20 free fermions in a polyomino of 13 squares

· · A B ·
C D E F ·
G H I J K
· L M · ·

A to M are unit squares. Spinless fermions fill the lowest 20 levels λₙ of the continuum −∇² in their union, which has hard walls. Bound each level and the total energy. Which level is sin πx sin πy?

Bounds are rounded outwards (lower ones down, upper ones up). Gaps and percentages come from the printed bounds.

With area 13, the Li–Yau bound on the sum is 2π×20²/13 ≥ 193.3. Cutting the region into rectangles, and freeing each side that isn't entirely wall, lowers every level. A rectangle's levels are π² times the sum of (half-waves/length)² along x and y:

piece | size | hard on | levels/π²
ABEFIJ | 2×3 | top | 0 + (1/6)² = 1/36; 0 + (1/2)² = 1/4; (1/2)² + (1/6)² = 5/18; (1/2)² + (1/2)² = 1/2; 0 + (5/6)² = 25/36; (1/2)² + (5/6)² = 17/18; 1 + (1/6)² = 37/36; 1 + (1/2)² = 5/4; 0 + (7/6)² = 49/36; (1/2)² + (7/6)² = 29/18; 1 + (5/6)² = 61/36; too high: 0 + (3/2)² = 9/4
CDGH | 2×2 | left, top | (1/4)² + (1/4)² = 1/8; (1/4)² + (3/4)² = 5/8; (3/4)² + (1/4)² = 5/8; (3/4)² + (3/4)² = 9/8; (1/4)² + (5/4)² = 13/8; (5/4)² + (1/4)² = 13/8; too high: (3/4)² + (5/4)² = 17/8
K | 1×1 | right, bottom, top | (1/2)² + 1 = 5/4; too high: (3/2)² + 1 = 13/4
LM | 2×1 | left, right, bottom | (1/2)² + (1/2)² = 1/2; 1 + (1/2)² = 5/4; too high: (1/2)² + (3/2)² = 5/2

Hard partitions raise every level:

piece | size | levels/π²
ABEFIJ | 2×3 | (1/2)² + (1/3)² = 13/36; (1/2)² + (2/3)² = 25/36; 1 + (1/3)² = 10/9; (1/2)² + 1 = 5/4; 1 + (2/3)² = 13/9; 1 + 1 = 2; (1/2)² + (4/3)² = 73/36; (3/2)² + (1/3)² = 85/36; (3/2)² + (2/3)² = 97/36; 1 + (4/3)² = 25/9; (1/2)² + (5/3)² = 109/36; too high: (3/2)² + 1 = 13/4
CDGH | 2×2 | (1/2)² + (1/2)² = 1/2; (1/2)² + 1 = 5/4; 1 + (1/2)² = 5/4; 1 + 1 = 2; (1/2)² + (3/2)² = 5/2; (3/2)² + (1/2)² = 5/2; too high: 1 + (3/2)² = 13/4
K | 1×1 | 1 + 1 = 2; too high: 1 + 2² = 5
LM | 2×1 | (1/2)² + 1 = 5/4; 1 + 1 = 2; too high: (3/2)² + 1 = 13/4

Crouzeix–Raviart levels μₙ on triangles of diameter at most h give 1/λₙ ≤ 1/μₙ + (0.1893h)² (Liu). This proves λ₂₂ ≥ 27.3, which lets the Lehmann–Goerisch method turn 21 piecewise polynomial Ritz functions into lower bounds. Level by level, there are four lower bounds and two upper ones:

n | ≥ cut | ≥ enclosing 5×4 box | ≥ Liu | ≥ Lehmann | ≤ Ritz | ≤ partitioned
1 | 0.27 | 1.01 | 2.00 | 2.0204 | 2.0205 | 3.57
2 | 1.23 | 2.19 | 3.79 | 3.8168 | 3.8169 | 4.94
3 | 2.46 | 2.86 | 5.21 | 5.2540 | 5.2541 | 6.86
4 | 2.74 | 4.04 | 6.69 | 6.7480 | 6.7481 | 10.97
5 | 4.93 | 4.16 | 7.38 | 7.4652 | 7.4653 | 12.34
6 | 4.93 | 5.94 | 10.17 | 10.3065 | 10.3066 | 12.34
7 | 6.16 | 6.02 | 10.90 | 11.0317 | 11.0318 | 12.34
8 | 6.16 | 6.93 | 11.05 | 11.1969 | 11.1971 | 12.34
9 | 6.85 | 7.13 | 11.80 | 11.9510 | 11.9512 | 14.26
10 | 9.32 | 8.78 | 14.45 | 14.6520 | 14.6522 | 19.74
11 | 10.14 | 9.10 | 14.76 | 14.9873 | 14.9875 | 19.74
12 | 11.10 | 10.26 | 15.31 | 15.5431 | 15.5433 | 19.74
13 | 12.33 | 10.48 | 17.46 | 17.7478 | 17.7482 | 19.74
14 | 12.33 | 11.44 | 18.06 | 18.3967 | 18.3972 | 20.02
15 | 12.33 | 11.86 | 19.35 | 19.7391 | 19.7393 | 23.31
16 | 13.43 | 12.33 | 20.51 | 20.8953 | 20.8965 | 24.68
17 | 15.90 | 13.42 | 21.76 | 22.2581 | 22.2595 | 24.68
18 | 16.03 | 14.82 | 22.96 | 23.4242 | 23.4291 | 26.60
19 | 16.03 | 15.42 | 23.58 | 24.1515 | 24.1560 | 27.42
20 | 16.72 | 15.81 | 24.98 | 25.5732 | 25.5846 | 29.89

Below, bracketing sums the cut and partitioned columns, and the finer Liu row and the last row sum theirs. The other rows are separate runs. Rows with a polynomial degree use Lehmann–Goerisch and Ritz, on meshes that are plain or graded towards the re-entrant corners. Liu's totals are compared with the last upper bound.

method | size | total ≥ | total ≤ | gap/upper | time
bracketing | 4 and 4 pieces | 181 | 346 | 48% | –
Liu, h = 0.50 | 294 edges | 226.8 | – | 21% | 40 ms
Liu, h = 0.13 | 4920 edges | 282.1 | – | 1.8% | 0.6 s
degree 2 | 87 functions | no bound, as Ritz value 21 is 31.48 | 320.1 | – | 5 ms
degree 3 | 208 functions | 258 | 290 | 11% | 20 ms
degree 3, graded | 616 functions | 271 | 289 | 6.2% | 50 ms
degree 5, graded | 2926 functions | 287.158 | 287.185 | 0.0094% | 0.2 s

The function sin πx sin πy vanishes on every grid line, so 2π² = 19.739… is an exact level. Only the enclosure of λ₁₅ contains it, so it is that level, and simple. It has 13 nodal domains, where Courant's theorem allows 15.